Weighted cluster bounds for the Kondo–Heisenberg model on the honeycomb lattice at n = 1

Spin-½ electrons move on an infinite two-dimensional lattice with sites A and B in each cell. Each site i also has a localized spin ½, labelled i′. Each cell's bonds, with the far end's cell offset in brackets, are A–B, B–A(1,0), B–A(0,1). Each site has three bonds.

  H = Σ_bonds [−t T_ij + J′ S_i′·S_j′] + Σ_sites J_K S_i·S_i′,

with T_ij = Σ_σ (c†_iσ c_jσ + h.c.) and S_i the spin at i. Here t = 1, J′ = 0.5 and J_K = −2. There is n = 1 electron per site, and e is the ground-state energy per site. How well do clusters of 2 to 6 sites bound e from below?

Bounds are rounded outwards (lower ones down, upper ones up), and levels are rounded down unless marked “about”. Gaps and percentages come from the printed numbers.

Single bonds. Sharing each site's terms equally among its bonds writes H as a sum of two-site operators h.
  3 per cell: h = −T_12 + 0.5 S_1′·S_2′ − (2/3)(S_1·S_1′ + S_2·S_2′). With N = 0 to 4 electrons the lowest levels are −0.375, 1/24 − (1/12)√301 ≥ −1.4042, −2.4275, 1/24 − (1/12)√301 ≥ −1.4042 and −0.375.
The minima add, so e ≥ 3 × (−2.4275)/2 ≥ −3.6413.

Upper bounds come from trial states. Uncorrelated sites, filled at random so as to minimize just the on-site terms, have energy −0.5. A Fermi sea among frozen local spins (hardly any net spin) gives e ≤ −1.8590. Separate strips holding 13/15 of the bonds, in matrix-product states of bond dimension 120, give e ≤ −1.7980. A gap is the distance from a lower bound to −1.8590, relative to the energy −0.5 + 1.8590 = 1.3590 gained over the uncorrelated sites.

Anderson's clusters. Averaging a ground state over the lattice's symmetries keeps its energy and gives equivalent terms equal means. All sites are equivalent. So if a cluster operator h has the same total coefficient, for each type of term, as one cell of H, then 2e = ⟨h⟩, which is at least the lowest level λ of h over all sectors of particle number and Sᶻ. Particle–hole symmetry makes a chemical potential unnecessary. A cluster's means refer to the lowest state of h, or to a mixture if there are several. The table gives the lower bound on e when each total is shared equally, and when the shares are optimized. Sites are named by position, so B10 is site B of cell (1,0).
row | sites | shape | bonds | largest sector | equal weights | optimized | gap | seconds
(a) | A00 B00 A01 | path | 2 | 56 | −2.6766 | −2.5999 | 55% | <0.1
(b) | A00 B00 A01 A10 | star | 3 | 346 | −2.2992 | −2.1641 | 22% | 0.1
(c) | A01 B01 A10 B10 A11 | path | 4 | 2252 | −2.5511 | −2.4514 | 44% | 1
(d) | A00 B00 A01 B01 A10 | tree | 4 | 2252 | −2.4633 | −2.1641 | 22% | 6
(e) | B00 A01 B01 A10 B10 A11 | 6-ring | 6 | 15184 | −2.4465 | −2.4465 | 43% | 22
(f) | A01 B01 A02 B10 A11 B11 | tree | 5 | 15184 | −2.3197 | −2.1547 | 22% | 48
With equal weights (c), (d), (e) and (f) each lose to some smaller cluster. Optimized, (b) with 4 sites beats every equal-weight row. At equal size, optimized (f) beats (e) despite having fewer bonds.

Number the sites as listed, from 1. Row (a) has bonds 12 23. Its optimized weights round to
  h = −3(T_12 + T_23)/2 − 4 S_2·S_2′ + 1.5(S_1′·S_2′ + S_2′·S_3′)/2.
With 0, 1, 2, … electrons the lowest levels are about −0.75, −3.43, −5.200, −5.200, −5.200, −3.43, −0.75. The proved minimum gives e ≥ −5.1998/2 = −2.5999.

Row (b) has bonds 12 23 24. In its certificate, h is the sum over rows of the coefficient times the average of the operators.
operators | equal share | mean at equal shares (uncertified) | optimized coefficient, rounded
S_i·S_i′, total −4:
  S_1·S_1′, S_3·S_3′, S_4·S_4′ | 3/4 | 0.17 | 0
  S_2·S_2′ | 1/4 | 0.06 | −4
The terms that leave no choice add −3(T_12 + T_23 + T_24)/3 + 1.5(S_1′·S_2′ + S_2′·S_3′ + S_2′·S_4′)/3.
The levels are about −0.63, −2.93, −4.328, −4.328, −4.328, −4.328, −4.328, −2.93, −0.63. The proved minimum gives e ≥ −4.3281/2 ≥ −2.1641. Equal weights let ⟨S_1·S_1′⟩ exceed ⟨S_2·S_2′⟩ by 0.11, and the optimum brings both to about 0.10.

Reweighting (b) gains 0.1351, or 31% of its gap at equal weights.

The gap 0.3051 of (b) splits among the terms of H by the difference of their uncertified means:
term | coefficient per site | mean in the bound | in the best trial state | part of the gap
T_ij | −1.5 | 1.109 | 0.995 | 0.171
S_i·S_i′ | −2 | 0.101 | 0.090 | 0.022
S_i′·S_j′ | 0.75 | −0.399 | −0.250 | 0.112

Result: −2.1547 ≤ e ≤ −1.8590, a gap of 22%. The lower bound comes from row (f), by a separate certificate that is not shown.